Two-mode Rabi model with a Kerr term and a cross-Kerr term: lowest level of a sector

A doublet (σz = ±1, σ₊ = σ₋† = |↑⟩⟨↓|) couples to untruncated oscillators a and b. In units of a's quantum,
H = a†a + 1.5b†b + 2.5σz + 0.25a†²a² + 0.25a†a b†b + 0.1(ab + a†b†)(σ₊ + σ₋).
Enclose the lowest energy E among the states that H connects to |0,0,↑⟩ (no quanta in a, none in b).

Bounds are rounded outwards (lower ones down, upper ones up). Gaps, misses and percentage errors come from the printed numbers.

abσ₋ annihilates |0,0,↑⟩, and a†b†σ₋ and a†b†σ₊ alternately generate |0,0,↑⟩, |1,1,↓⟩, |2,2,↑⟩, |3,3,↓⟩, |4,4,↑⟩, …. In this chain d(n) = ⟨n|H|n⟩ and β(n) = ⟨n−1|H|n⟩², counting sites from 0.
|2j,2j,↑⟩: d(2j) = 2j + 1.5(2j) + 2.5 + 0.25(2j)(2j−1) + 0.25(2j)² = 2j² + 4.5j + 2.5, β(2j) = 0.01(2j)².
|2j+1,2j+1,↓⟩: d(2j+1) = (2j+1) + 1.5(2j+1) − 2.5 + 0.25(2j+1)(2j) + 0.25(2j+1)² = 2j² + 6.5j + 0.25, β(2j+1) = 0.01(2j+1)².
Thus d = 2.5, 0.25, 9, 8.75, 19.5, 21.25, 34, 37.75, … and β = 0, 0.01, 0.04, 0.09, 0.16, 0.25, 0.36, 0.49, ….

For any weight q > 0, a link can lower the energy by at most qψ(n)² + (β/q)ψ(n−1)², by a completed square. So H ≥ diag R, with R(n) = d(n) − q(n) − β(n+1)/q(n+1) and q(0) = 0. The weights q(2j) = 2.5(2j) and q(2j+1) = 0.008(2j+1) give
R(2j) = 2j² + 4.5j + 2.5 − 2.5(2j) − 1.25(2j+1) = 2j² − 3j + 1.25,
R(2j+1) = 2j² + 6.5j + 0.25 − 0.008(2j+1) − 0.004(2j+2) = 2j² + 6.476j + 0.234.
So R = 1.25, 0.234, 0.25, 8.71, 3.25, … and E ≥ R(1) = 0.234.

Now keep sites 0 to 3 exact. For the tail, q(2j) = 2.5(2j) and q(2j+1) = 2.5(2j+1) give
R(2j) = 2j² + 4.5j + 2.5 − 2.5(2j) − 0.004(2j+1) = 2j² − 0.508j + 2.496,
R(2j+1) = 2j² + 6.5j + 0.25 − 2.5(2j+1) − 0.004(2j+2) = 2j² + 1.492j − 2.258.
Beyond site 3, R(n) ≥ R(5) = 8.726 ≥ x = 0.2409, so there the pivots of H − x, eliminated inwards by p(n) = d(n) − x − β(n+1)/p(n+1), are at least q(n). From q(4) = 10, rounding down:
p(3): 8.5091 − 0.16/10 → 8.4931
p(2): 8.7591 − 0.09/8.4931 → 8.7485
p(1): 0.0091 − 0.04/8.7485 → 0.0045
p(0): 2.2591 − 0.01/0.0045 → 0.0368
All are positive, so E ≥ 0.2409. The state ψ = (2, −50, 1) has Σψ² = 2505 and Σdψ² = 10 + 625 + 9 = 644, and the links subtract 2(100√0.01 + 50√0.04) ≥ 40, so ⟨H⟩ ≤ (644 − 40)/2505 ≤ 0.2412.

The coupling lowers the level by S = d(1) − E ≈ 0.00900. Each row is a separate certificate, whose pivots keep more digits than the worked ones.
last site kept | lower (pivots) | upper (chain cut there) | gap/S | time
1 | 0.2375 | 0.2456 | 0.90 | 5 ms
2 | 0.2410002 | 0.2410066 | 7.1e-4 | 4 ms
3 | 0.241000996 | 0.241001008 | 1.3e-6 | 4 ms

The bound 0.234 misses by 78% of S, of which 29% is ⟨R⟩ − R(1) and 71% the dropped squares. Uncertified, ⟨a†a⟩ ≈ 0.999, ⟨b†b⟩ ≈ 0.999 and ⟨σz⟩ ≈ −0.995.

Second-order perturbation theory about site 1 gives 0.25 − 0.01/2.25 − 0.04/8.75 ≈ 0.240984, which is too low by 0.19% of S. Without the even links (rotating-wave approximation) the lowest level is in the pair |0,0,↑⟩, |1,1,↓⟩, at 1.375 − √(1.125² + 0.01) ≈ 0.2456, which is too high by 51% of S.

With the couplings scaled by λ, new round weights, and the miss and S taken from each row's upper bound:
λ | bound from the least R | E | its miss/S
0.25 | 0.249000 | [0.249436, 0.249437] | 78%
0.5 | 0.24600 | [0.24774, 0.24775] | 78%
1.5 | 0.2125 | [0.2297, 0.2298] | 86%
2 | 0.1860 | [0.2142, 0.2143] | 79%
3 | 0.1030 | [0.1701, 0.1702] | 84%